The fourth heavy-hole miniband of a GaAs/AlGaAs superlattice with eight layers in 18.4 nm

At zero in-plane momentum, a heavy hole's envelope u(z) has H = −(d/dz) p (d/dz) + V, with p = (38.1/m) meV nm² for a relative mass m. These model layers repeat without end:

layer | material | d (nm) | V (meV) | m
1 | Al0.2Ga0.8As | 0.5 | 100 | 0.37
2 | GaAs | 3.5 | 0 | 0.35
3 | Al0.2Ga0.8As | 2 | 100 | 0.37
4 | GaAs | 3.5 | 0 | 0.35
5 | Al0.2Ga0.8As | 1.2 | 100 | 0.37
6 | GaAs | 2.5 | 0 | 0.35
7 | Al0.2Ga0.8As | 1.2 | 100 | 0.37
8 | GaAs | 4 | 0 | 0.35

Enclose miniband 4 for all Bloch vectors, in meV.

All bounds are rounded outwards (lower ones down, upper ones up). Widths, gaps and percentages come from the printed bounds.

A free (Neumann) cut lets u jump, so it can only lower the levels. A hard (Dirichlet) one forces u = 0, and can only raise them. Neither leaves any dependence on the Bloch vector. Cutting all eight interfaces leaves boxes with levels V + p(jπ/d)², from j = 0 if free and j = 1 if hard. Here p ≈ 102.97, 108.857, 102.97, 108.857, 102.97, 108.857, 102.97, 108.857 and pπ²/d² ≈ 4065, 87.7, 254, 87.7, 706, 172, 706, 67.1. Rounded outwards, the free levels start 0, 0, 0, 0, 67 and the hard ones 68, 88, 88, 172, 269.

Cutting through the middles of layers 1, 3, 5 and 7 leaves four wells.

between layers | lowest free levels ≥ | lowest hard levels ≤
1 and 3 | 17.7, 92.7 | 51.3, 202.9
3 and 5 | 22.8, 93.4 | 45.0, 178.3
5 and 7 | 27.6, 135.0 | 81.2, 323.8
7 and 1 | 13.3, 76.5 | 46.1, 184.3

Sorted, these put miniband 4 in [27.6, 81.2] and miniband 5 above 76.5, which doesn't separate them.

Each level is certified by a count. A layer's solution with end values u and w gives ⟨H − E⟩ = a(u² + w²) − 2buw, where q = √(|E − V|/p), a = pq cot qd and b = pq/sin qd (hyperbolic if E < V). Adding these forms gives an exact Schur complement, a cyclic matrix in which neighbouring interfaces couple by −b (the last by +b if u is antiperiodic). So the levels below E number Σ ⌊qd/π⌋, over layers with E > V, plus that matrix's negative pivots (Wittrick–Williams).

By Floquet theory the bottom of miniband 4 is the fourth antiperiodic level. At E = 52.2, with p and q unrounded in the later columns:

layer | E − V | q | qd | a | b
1 | −47.8 | 0.6813 | 0.341 | 213.852 | 202.016
2 | 52.2 | 0.6925 | 2.424 | −86.309 | 114.593
3 | −47.8 | 0.6813 | 1.363 | 79.997 | 38.437
4 | 52.2 | 0.6925 | 2.424 | −86.309 | 114.593
5 | −47.8 | 0.6813 | 0.818 | 104.130 | 76.947
6 | 52.2 | 0.6925 | 1.731 | −12.196 | 76.362
7 | −47.8 | 0.6813 | 0.818 | 104.130 | 76.947
8 | 52.2 | 0.6925 | 2.770 | −193.389 | 207.561

From the interface before layer 1, the diagonal is 20.463, 127.543, −6.312, −6.312, 17.821, 91.934, 91.934, −89.259 and the corner entry 207.561. These rounded entries have pivots 20.5, −1867, 0.72, −2052, 24.2, −153, 130, 0.39, of the same signs as the exact ones, so the count is 0 + 3 = 3 and the bottom is above 52.2.

The top of miniband 4 is the fourth periodic level. At E = 56.9:

layer | E − V | q | qd | a | b
1 | −43.1 | 0.6470 | 0.323 | 213.08 | 202.40
2 | 56.9 | 0.7230 | 2.530 | −112.33 | 137.16
3 | −43.1 | 0.6470 | 1.294 | 77.45 | 39.50
4 | 56.9 | 0.7230 | 2.530 | −112.33 | 137.16
5 | −43.1 | 0.6470 | 0.776 | 102.40 | 77.76
6 | 56.9 | 0.7230 | 1.807 | −18.98 | 80.96
7 | −43.1 | 0.6470 | 0.776 | 102.40 | 77.76
8 | 56.9 | 0.7230 | 2.892 | −308.65 | 318.53

From the interface before layer 1, the diagonal is −95.57, 100.75, −34.88, −34.88, −9.93, 83.42, 83.42, −206.25 and the corner entry −318.53. These rounded entries have pivots −95.6, 529, −70.4, −12.7, 1469, 79.3, 0.77, −169, of the same signs as the exact ones, so the count is 0 + 4 = 4 and the top is below 56.9.

Bisecting on the same count gives the levels for each choice of cut:

cut at | bottom ≥ | top ≤ | excess over the last row's width | time
every interface | 0 | 172 | 3583% | –
every barrier | 27.6 | 81.2 | 1048% | 1.7 s
middle of layer 1 only | 49.90 | 57.25 | 57% | 0.3 s on average
middle of layer 2 only | 41.5 | 92.0 | 981% | –
middle of layer 3 only | 52.14 | 56.91 | 2.1% | –
middle of layer 4 only | 41.3 | 92.7 | 1001% | –
middle of layer 5 only | 45.5 | 62.2 | 258% | –
middle of layer 6 only | 52.1 | 92.4 | 763% | –
middle of layer 7 only | 43.6 | 63.2 | 320% | –
middle of layer 8 only | 47.1 | 91.3 | 846% | –
no cut | 52.20 | 56.87 | – | 0.2 s

The free cut in layer 7 loses about 8.6 at the bottom. Adding γu² just after it and subtracting γu² just before it changes nothing in the uncut crystal, but makes the bound 49.85 at γ = −61, 52.19 at γ = −120 and 49.17 at γ = −240 meV nm. These γ are chosen from the uncut crystal's edge state, as about half, once and twice its p(du/dz)/u ≈ −122 there.

With no cut, the bottom is also at most 52.21 and the top at least 56.86, so the width lies in [4.65, 4.67]. Miniband 3 ends in [41.19, 41.20], so the gap below lies in [11.00, 11.02]. Miniband 5 starts in [93.07, 93.08], so the gap above lies in [36.20, 36.22].